Casimir bounds for Fe₅ as a sulfide-bridged cubane with a dangling site

All 5 sites are Fe²⁺ (s = 2). H = Σ J Sᵢ·Sⱼ over 7 bonds (model values, cm⁻¹):
J = 150 on 4–5
J = 100 on 1–2, 1–3, 1–4, 2–3, 2–4, 3–4
Bound E₀, the lowest of its 3125 energies, by splitting H into solvable pieces.

Bounds are rounded outwards (lower ones down, upper ones up). Gaps, the slack and its shares come from the printed numbers.

If H is a sum of pieces, E₀ is at least the sum of their lowest eigenvalues. S(A) sums the spins on the sites A, so S(A)² = Σ s(s+1) + 2Σ Sᵢ·Sⱼ. Two such spins of sizes a and b, coupled to c (written a ⊗ b → c), have S(A)·S(B) = [c(c+1) − a(a+1) − b(b+1)]/2. Images are under the 6 symmetries generated by (2 3) and (1 2).

Minimizing each bond, E₀ ≥ −6×100×2×(2 + 1) − 150×2×(2 + 1) = −4500. That would need S₄·S(1,2,3,5) = −4×6 = −24, below its minimum −18.

A star is a site with some of its neighbours. A linear program shares the couplings among stars:
  50 S₁·S(2,3,4) ≥ −50×2×(6 + 1) = −700; likewise S₂·S(1,3,4) and S₃·S(1,2,4)
  50 S₄·S(1,5) ≥ −50×2×(4 + 1) = −500; likewise S₄·S(2,5) and S₄·S(3,5)
Pairs in several pieces get their full J: 2×50 = 100 on 1–2, 1–4; 3×50 = 150 on 4–5 (and pairs equivalent by symmetry). So E₀ ≥ −3×700 − 3×500 = −3600. No weights do better: ⟨Sᵢ·Sⱼ⟩ = −5 on 1–2, 1–3, 2–3; −4 on 1–4, 2–4, 3–4; −6 on 4–5 obeys all such inequalities at this energy. But it makes S(1,2,3,4)² = 24 + 2×(−3×5 − 3×4) = −30, below its minimum 0.

Adding triangles and tetrahedra:
  50 S(1,2,3,4)² ≥ 0
  150 S₄·S₅ ≥ −150×2×(2 + 1) = −900
Subtract the squares' s(s+1) terms, 200×6 = 1200. So E₀ ≥ −900 − 1200 = −2100. Bicliques such as S(1,2)·S(3,4) gain nothing.

S(A)², S(B)² and S(A)·S(B) commute, so mixed pieces are solvable too, bonded or not:
  100 S₄·S(1,2,3,5) + 25 S(1,2,3,5)² is least at 2 ⊗ 4 → 2: 100×(−10) + 25×20 = −500
  −50 S₅·S(1,2,3) + 25 S(1,2,3)² is least at 2 ⊗ 2 → 4: −50×4 + 25×6 = −50
  50 S₄·S₅ ≥ −50×2×(2 + 1) = −300
Pairs in several pieces get their full J: 2×50 = 100 on 1–2; 50 − 50 = 0 on 1–5; 100 + 50 = 150 on 4–5. Subtract the squares' s(s+1) terms, 175×6 = 1050. So E₀ ≥ −500 − 50 − 300 − 1050 = −1900.

Any state's mean energy bounds E₀ from above. A collinear state with 2, 4 down frustrates 1–3, 2–4 and gives −600 − 4×400 + 2×400 = −1400. In a coupled state Sᵢ acts as gᵢS(A) (projection theorem), with g = 1 at first. Joining A to B adds the energy K times the product S(A)·S(B), where K = Σ J gᵢgⱼ over the bonds between them:
  S₂ with S₃, 2 ⊗ 2 → 1: product (2 − 6 − 6)/2 = −5, K = 100, energy −500; g scales by 1/2 and 1/2.
  S₁ with S(2,3), 2 ⊗ 1 → 1: product (2 − 6 − 2)/2 = −3, K = 2×100×(1/2) = 100, energy −300; g scales by (6 − 3)/2 = 3/2 and −1/2.
  S(1,2,3) with S₅, 1 ⊗ 2 → 3: product (12 − 2 − 6)/2 = 2, K = 0, energy 0; g scales by (2 + 2)/12 = 1/3 and 2/3.
  S(1,2,3,5) with S₄, 3 ⊗ 2 → 1: product (2 − 12 − 6)/2 = −8, K = 100×(1/2) + 2×100×(−1/12) + 150×(2/3) = 400/3, energy −3200/3.
So E₀ ≤ −500 − 300 − 3200/3 = −5600/3, with S = 1.

method | certified E₀ | relative gap to −1871.0
7 bonds | ≥ −4500.0 | 141%
+ 23 stars | ≥ −3600.0 | 92%
+ 5 triangles and tetrahedra | ≥ −2100.0 | 12%
+ 3 bicliques | ≥ −2100.0 | 12%
3 pieces as above | ≥ −1900.0 | 1.5%
SDP, ⟨O†O⟩ ≥ 0 for O linear in the spins (4 moments, <0.1 s) | ≥ −2100.1 | 12%
SDP, O quadratic (20 moments, <0.1 s) | ≥ −1877.3 | 0.34%
collinear | ≤ −1400.0 | 25%
coupled | ≤ −1866.6 | 0.24%
diagonalization (blocks ≤ 70, <0.1 s) | −1871.1 to −1871.0 | 0

Uncertified ⟨Sᵢ·Sⱼ⟩, averaged over images, in one of the degenerate ground states (coupled state in brackets): −2.67 (−2.67) on 1–2, −0.82 (−0.89) on 1–4, −5.49 (−5.33) on 4–5. The last split's slack, −1871 + 1900 = 29, divides among its pieces by how far their means in that state (from unrounded correlations) exceed their minima:
piece | mean | minimum | share with images
50 S₄·S₅ | −274.7 | −300 | 87%
100 S₄·S(1,2,3,5) + 25 S(1,2,3,5)² | −498.2 | −500 | 6%
−50 S₅·S(1,2,3) + 25 S(1,2,3)² | −48.2 | −50 | 6%
Rounding makes the shares total 99%.

Diagonalization finds S = 1 for the ground state. It puts other total spins, led by 2, above −1856.5, so at least 14.5 cm⁻¹ higher.